Barta's bound for the XXZ model on a 10-site fragment of the body-centred cubic lattice

For 10 spins 1/2, H = Σ (SᵢˣSⱼˣ + SᵢʸSⱼʸ + 0.5 SᵢᶻSⱼᶻ) over 17 bonds: 1–2, 1–3, 1–4, 1–5, 2–6, 2–7, 3–7, 4–6, 4–7, 4–8, 4–9, 5–7, 5–9, 6–10, 7–10, 8–10, 9–10. Bound the lowest energy E with total Sᶻ = 0, and the step from E to the lowest energy with Sᶻ = 1.

Bounds are rounded outwards (lower ones down, upper ones up) unless marked “about”, and the stars' minima are rounded down. Errors and the step's range come from the printed bounds.

Rotating the sublattice {1,6,7,8,9} by π about z (Marshall) makes every exchange element −1/2, so E ≥ min Hψ/ψ for any ψ > 0 on the 252 configurations with 5 spins down. If a counts antiparallel bonds, ψ = 1 has Hψ/ψ = 2.125 − 0.75a. As a is at most 17 and averages 17×2×5×5/(10×9) = 85/9, −10.625 ≤ E ≤ −4.958.

Take ψ = tᵃ with t = 1.16. Exchanging an antiparallel bond's spins adds −½t^(the change in a) to the diagonal energy. The worst configuration at each a:
a | configurations | down spins of the worst | Hψ/ψ
17 | 2 | {1,6,7,8,9} | −2.125 − ½(4t⁻⁴ + 6t⁻⁵ + 4t⁻⁶ + 2t⁻⁷ + t⁻⁸) ≥ −5.986
13 | 10 | {1,5,6,7,8} | −1.125 − ½(t⁴ + 2t⁻² + 6t⁻³ + 4t⁻⁴) ≥ −5.801
12 | 20 | {1,4,6,7,9} | −0.875 − ½(t⁵ + 2t⁻¹ + 3t⁻² + 4t⁻³ + 2t⁻⁴) ≥ −5.736
11 | 28 | {2,3,5,6,8} | −0.625 − ½(t² + 2t + 3 + 2t⁻¹ + 2t⁻² + t⁻³) ≥ −5.884
10 | 44 | {2,4,5,7,8} | −0.375 − ½(2t³ + t² + 4 + 3t⁻¹) ≥ −5.902
9 | 70 | {1,3,4,6,9} | −0.125 − ½(t⁴ + 2t³ + 4t + 2) ≥ −5.912
8 | 56 | {1,3,4,6,8} | 0.125 − ½(2t⁴ + 2t³ + t² + 2t + 1) ≥ −5.580
7 | 20 | {1,2,4,6,8} | 0.375 − ½(3t⁴ + 2t³ + 2t²) ≥ −5.248
5 | 2 | {1,2,3,5,7} | 0.875 − ½(2t⁵ + 3t⁴) ≥ −3.942
So E ≥ −5.986. Raising t worsens the row a = 9, and lowering it a = 17. Numerically, those values of a hold 18% and 9.9% of the true state's weight.

For comparison, a star of d bonds with Sᶻ = m has its lowest level at −Δ/4 − ½√((d+1)²/4 + (Δ² − 1)m²) if |m| ≤ (d − 1)/2, where Δ = 0.5 is the zz coupling. Its polarized states, at Δd/4, lie higher. H is the sum of the stars of 2, 3, 4 and 5 bonds around {1,6,7,8,9}, with the minima −0.125 − ½√(1.5² − 0.75×0.5²), −0.125 − 4/4, −0.125 − ½√(2.5² − 0.75×0.5²) and −0.125 − 6/4, so E ≥ −0.844 − 2×1.125 − 1.357 − 1.625 = −6.076.

The eigenvector certifies −5.47929 ≤ E ≤ −5.47928. Barta's and Rayleigh's bounds, each optimized, with parameters counted after symmetry and errors relative to that upper end:
  tᵃ (1 parameter): −5.937 (8.4%) and −5.412 (1.2%)
  a factor per bond (7 parameters): −5.732 (4.6%) and −5.459 (0.37%)
  + pairs at distance 2 (13 parameters): −5.608 (2.3%) and −5.4731 (0.11%)
  + all pairs (14 parameters): −5.607 (2.3%) and −5.4732 (0.11%)
Rayleigh's best t is about 1.191, and at its unrounded value Barta's bound is about −6.2.

With 4 spins down, such functions give [−5.317, −5.1712]. So by them alone the step lies between −5.317 + 5.4732 = 0.1562 and −5.1712 + 5.607 = 0.4358. That sector's eigenvector certifies [−5.17719, −5.17718], and the two eigenvectors narrow the difference to [0.30209, 0.30211].